Frustrating spins 1 on an edge-capped tetrahedron

All 5 sites have spin s = 1. H = Σ J Sᵢ·Sⱼ over 8 bonds:
J = 2 on 1–3, 2–3, 3–4
J = 1 on 1–5, 2–5
J = x on 1–2, 1–4, 2–4
As x rises from 0, bound the first point x* at which the ground state's total spin changes.

Bounds are rounded outwards (lower ones down, upper ones up), and the intercepts and slopes of the states' lines are rounded up. Percentages come from the printed bounds.

Write H = A + xB. For x ≤ 0, Lieb–Mattis applies to the sublattices {1,2,4} and {3,5}, of spins 3×1 = 3 and 2×1 = 2, so S = 1. Let E be the lowest energy with S = 1, and F that of the other 5 sectors. Certified diagonalization (<0.1 s) gives, at x = 0:
S | multiplets | energy ≥ | slope ⟨B⟩ ≤
0 | 6 | −8.646 | −0.055
1 | 15 | −10.814 | 2.886
2 | 15 | −9.170 | 2.866
3 | 10 | −6.407 | 2.983
4 | 4 | −0.259 | 2.990
The one sector left out has energy ≥ 7.999.

Split B into solvable pieces, with S(…) summing spins:
  0.5 S(1,2,4)² ≥ 0
Subtract the squares' s(s+1) terms, 1.5×2 = 3. So B ≥ −3. By Weyl, F ≥ −9.17 − 3x while E's state at x = 0 gives E ≤ −10.813 + 2.886x, so x* ≥ 1.643/5.886 ≥ 0.279.

E and F are concave, so they lie above their chords and below their states' lines ⟨A⟩ + x⟨B⟩. The spin holds while one of E's lines is under F's chords, and has changed once one of F's lines is under E's chords. A coarse scan first finds the spin changed at x = 1, so start there.
x = 1: E ≥ −8.395 with line −9.205 + 0.812x, and F ≥ −8.733 (S = 0) with line −8.598 − 0.133x.
  −10.813 + 2.886x minus F's chord is −1.643 at 0 and 0.806 at 1, so x* ≥ 1×1.643/2.449 ≥ 0.67.
  −8.598 − 0.133x minus E's chord is 2.216 at 0 and −0.336 at 1, so x* ≤ 1×2.216/2.552 ≤ 0.87.
x = 0.8: E ≥ −8.689 with line −10.298 + 2.013x, and F ≥ −8.708 (S = 0) with line −8.62 − 0.108x.
  −10.298 + 2.013x minus F's chord is −1.128 at 0 and 0.0204 at 0.8, so x* ≥ 0.8×1.128/1.1484 ≥ 0.7857.
  −8.62 − 0.108x minus E's chord is 2.194 at 0 and −0.0174 at 0.8, so x* ≤ 0.8×2.194/2.2114 ≤ 0.7938.
x = 0.79: E ≥ −8.709 with line −10.3304 + 2.0525x, and F ≥ −8.7068 (S = 0) with line −8.6215 − 0.1078x.
  [0, 0.79] is safe: at worst, at 0.79, −8.708 < −8.707.
  −10.3304 + 2.0525x minus F's chord is −0.002125 at 0.79 and 0.0196 at 0.8, so x* ≥ 0.79 + 0.01×0.002125/0.021725 ≥ 0.7909.
  −8.6215 − 0.1078x minus E's chord is 0.002338 at 0.79 and −0.01874 at 0.8, so x* ≤ 0.79 + 0.01×0.002338/0.021078 ≤ 0.7912.

So 0.7909 ≤ x* ≤ 0.7912. The width is 0.038% of the lower end, and Weyl's bound reached 35% of that end. To first order in x, S = 0 would cross at (−8.646 + 10.814)/(2.886 + 0.055) ≈ 0.737. Classical spins start to cant near 0.667. Further diagonalization finds a ground state with S = 0 at x = 0.793, 1 and 1.5; S = 1 at x = 2, 3 and 5; S = 0 at x = 10.